Sums of squares for a spin-½ chain with XZ and X terms

Each site n ∈ ℤ has a spin ½, with Pauli matrices Xₙ, Yₙ, Zₙ, and

H = Σₙ [XₙZₙ₊₁ + 2 Xₙ].

Bound the ground-state energy per site, e, by writing H as a constant plus squares.

Bounds are rounded outwards (lower ones down, upper ones up), but values after ≈ are rounded to the nearest. Gaps come from the printed numbers.

Term by term, e ≥ −3. Anticommuting terms do better: (X₁Z₂ + 2X₂)² = 5, so e ≥ −√5 ≥ −2.237.

A square A†A has a nonnegative mean, and a Pauli string's lies in [−1, 1]. Write ≃ for equality once summed over translates.
A = 12 + 10X₂ − 2Z₂ − 2iY₃ + 3X₁Z₂ + 3X₂Z₃ has A†A = 270 − 12X₁ + 240X₂ − 48Z₂ + 60Z₃ + 72X₁Z₂ − 12X₂X₃ + 72X₂Z₃ ≃ 270 + 228X₁ + 12Z₁ − 12X₁X₂ + 144X₁Z₂.
B = 1 − 3iY₁ − 3Z₁ has B†B = 19 + 18X₁ − 6Z₁.
C = 1 + X₁ + X₂ + 2iY₂ + 2Z₂ has C†C = 11 + 2X₁ + 10X₂ + 2X₁X₂ + 4X₁Z₂ ≃ 11 + 12X₁ + 2X₁X₂ + 4X₁Z₂.
The summand of H is then ≃ (1/168) A†A + (1/84) B†B + (1/28) C†C − 187/84, so e ≥ −187/84 ≈ −2.2262.

Matrix-product states of bond dimension χ give e ≤ −2.215773 (χ = 2) and −2.215774 (χ = 4 to 32). From its unrounded means, the best has ⟨A†A⟩ = 0.52, ⟨B†B⟩ = 0.20 and ⟨C†C⟩ = 0.137. With their weights these contribute 0.0031 + 0.0024 + 0.0049 = 0.0104, which up to rounding is its excess over −187/84. The best product state found has −2.201835, which puts the correlation energy at about 0.013939. Gaps to −2.215774 below are fractions of that.

A semidefinite program finds the best squares built from all strings, of limited length, in a window of sites, with leftover terms of H bounded by their size:

most factors | most sites spanned | window | strings | e ≥ | gap | time
1 | 1 | 4 | 13 | −2.2187 | 21% | 0.01 s
1 | 1 | 12 | 37 | −2.2185 | 20% | 0.03 s
2 | 2 | 4 | 40 | −2.215819 | 0.32% | 0.03 s
2 | 2 | 10 | 112 | −2.215776 | 0.014% | 0.3 s

So −2.215776 ≤ e ≤ −2.215774. The lower bound comes from the row (2, 2, 10), by a separate certificate that is not printed.

uncertified mean | best row's optimum | trial state
XₙZₙ₊₁ | −0.380 | −0.380
Xₙ | −0.918 | −0.918
Zₙ | 0.380 | 0.380
XₙXₙ₊₁ | 0.835 | 0.836